Sturmian bounds for H₆⁵⁺ as a piece of the body-centred cubic lattice

Nuclei 1–6, each of charge 1, are fixed at (0,1,0), (0,1,2), (1,0,1), (1,2,1), (2,1,0) and (3,2,1), in units of 3/√3. An electron in ℝ³, at distances r₁, …, r₆ from them, has H = −½Δ − 1/r₁ − … − 1/r₆ in atomic units. We enclose its ground energy E.

Bounds are rounded outwards (lower ones down, upper ones up), and the ratios Mv/v up for E's lower bound and down for its upper one. Gaps and percentages of −E come from the printed bounds.

The point group is C₁, and no two sites are equivalent. The table gives the distances Rᵢⱼ, the potential of the other charges Zⱼ, and ⟨H⟩ (rounded up) in each nucleus's own 1s orbital. Distances, overlaps and matrices are shown rounded, but used unrounded.
site | to 1 | to 2 | to 3 | to 4 | to 5 | to 6 | Σ Zⱼ/Rᵢⱼ | 1s energy
1 | 0 | 3.46 | 3 | 3 | 3.46 | 5.74 | 1.42 | −1.90
2 | 3.46 | 0 | 3 | 3 | 4.90 | 5.74 | 1.33 | −1.82
3 | 3 | 3 | 0 | 3.46 | 3 | 4.90 | 1.49 | −1.98
4 | 3 | 3 | 3.46 | 0 | 3 | 3.46 | 1.58 | −2.06
5 | 3.46 | 4.90 | 3 | 3 | 0 | 3 | 1.49 | −1.98
6 | 5.74 | 5.74 | 4.90 | 3.46 | 3 | 0 | 1.17 | −1.66
Site 4 gives E ≤ −2.06, and merging all 6 units of charge gives E ≥ −18.

In the inner product of −½Δ + k²/2, k/rᵢ = Σₙ Pᵢₙ/n, where Pᵢₙ projects on the n² Sturmians of shell n about site i (hydrogen orbitals, all with exponent k). So H ≥ −k²/2 exactly when K = Σ ZᵢPᵢₙ/n is at most k (Birman–Schwinger). Past shell N, replacing 1/n by 1/(N+1) raises K and gives a lower bound on E, while replacing it by 0 gives an upper bound. As Σₙ Pᵢₙ = 1, either leaves a finite matrix.

For N = 1, K ≤ 3 + ½Σ ZᵢPᵢ₁, and that sum's nonzero eigenvalues are those of Mᵢⱼ = S(Rᵢⱼ)Zⱼ, with the overlap S(R) = (1+kR)e^(−kR). For a positive v, the top one lies between the least and greatest (Mv)ᵢ/vᵢ (Collatz–Wielandt). At k = 3.55, S(3) = 0.00028 and the rest are under 0.0005. With v = 1 the greatest ratio is 1.001. So K ≤ 3 + 1.001/2 ≤ 3.55, and E ≥ −6.30125.
For the upper bound, K ≥ Σ ZᵢPᵢ₁. At k = 1.3, S(3) = 0.099, S(3.46) = 0.061, S(4.90) = 0.013 and S(5.74) = 0.0048. Here are M and a v:
M | 1 | 2 | 3 | 4 | 5 | 6 | v | Mv/v
1 | 1 | 0.061 | 0.099 | 0.099 | 0.061 | 0.005 | 3 | 1.409
2 | 0.061 | 1 | 0.099 | 0.099 | 0.013 | 0.005 | 3 | 1.345
3 | 0.099 | 0.099 | 1 | 0.061 | 0.099 | 0.013 | 4 | 1.315
4 | 0.099 | 0.099 | 0.061 | 1 | 0.099 | 0.061 | 4 | 1.339
5 | 0.061 | 0.013 | 0.099 | 0.099 | 1 | 0.099 | 4 | 1.303
6 | 0.005 | 0.005 | 0.013 | 0.061 | 0.099 | 1 | 2 | 1.360
So K reaches 1.303 ≥ 1.3, and E ≤ −0.845.

More shells, with k tuned, give these bounds in interval arithmetic.
N | functions | tail 6/(N+1) | lower | upper | gap/(−E) | time
1 | 6 | 3 | −6.13 | −0.87 | 233% | 20 ms
2 | 30 | 2 | −3.58 | −1.26 | 103% | 30 ms
3 | 84 | 3/2 | −2.65 | −1.70 | 42% | 40 ms
4 | 180 | 6/5 | −2.38 | −2.00 | 17% | 70 ms
6 | 546 | 6/7 | −2.290 | −2.225 | 2.9% | 0.2 s
8 | 1224 | 2/3 | −2.276 | −2.253 | 1.0% | 1.3 s
9 | 1710 | 3/5 | −2.274 | −2.257 | 0.75% | 2.8 s
From N = 6 to 9 the gap falls like N^−3.3. The upper bound passes site 4's −2.06 by N = 6. An uncertified Ritz calculation in 294 Gaussians gives −2.267.

A cut only misprices the weight beyond it. Here, uncertified, are the N = 9 trial state's weights ⟨Pᵢₙ⟩ in percent, the Gaussians' ⟨1/rᵢ⟩ = −∂E/∂Zᵢ, and the same derivative of the N = 2 lower bound.
site | n=1 | 2 | 3 | 4 | 5 | 6 | 7 | n>7 | ⟨1/rᵢ⟩ | at N=2
1 | 7.7 | 15.9 | 28.8 | 30.0 | 12.2 | 1.8 | 1.4 | 2.2 | 0.452 | 1.18
2 | 3.4 | 9.2 | 22.3 | 31.8 | 21.5 | 6.1 | 1.9 | 3.8 | 0.367 | 1.11
3 | 11.8 | 19.2 | 27.7 | 25.3 | 10.5 | 1.9 | 1.3 | 2.3 | 0.502 | 1.26
4 | 21.1 | 25.7 | 26.2 | 18.1 | 5.5 | 0.9 | 1.0 | 1.5 | 0.614 | 1.30
5 | 10.3 | 17.1 | 26.6 | 27.3 | 13.1 | 2.3 | 1.0 | 2.3 | 0.478 | 1.21
6 | 0.5 | 2.3 | 9.0 | 22.1 | 29.6 | 21.3 | 8.8 | 6.4 | 0.268 | 0.942
So ⟨−½Δ⟩ ≈ −2.267 + 0.452 + 0.367 + 0.502 + 0.614 + 0.478 + 0.268 ≈ 0.41. Cutting only some sites from 6 shells to 2 drops the lower bound from −2.290 to −2.484 for {6} (8.6% of −E), −2.430 for {2} (6.2%), −2.393 for {5} (4.6%), −2.391 for {1} (4.5%), −2.386 for {3} (4.3%) and −2.361 for {4} (3.1%).

Taking one nucleus away, with the others fixed, releases its repulsion less the rise in E:
removed | N | new E | repulsion lost | net energy released
1 | 8 | [−1.905, −1.883] | [1.418, 1.419] | [1.027, 1.067]
2 | 8 | [−1.960, −1.940] | [1.333, 1.334] | [0.999, 1.037]
3 | 8 | [−1.891, −1.868] | [1.492, 1.493] | [1.086, 1.127]
4 | 8 | [−1.845, −1.818] | [1.577, 1.578] | [1.121, 1.166]
5 | 10 | [−1.904, −1.891] | [1.492, 1.493] | [1.109, 1.140]
6 | 12 | [−2.0208, −2.0158] | [1.174, 1.175] | [0.915, 0.939]
These bounds don't decide whether losing 3, 4 or 5 releases most.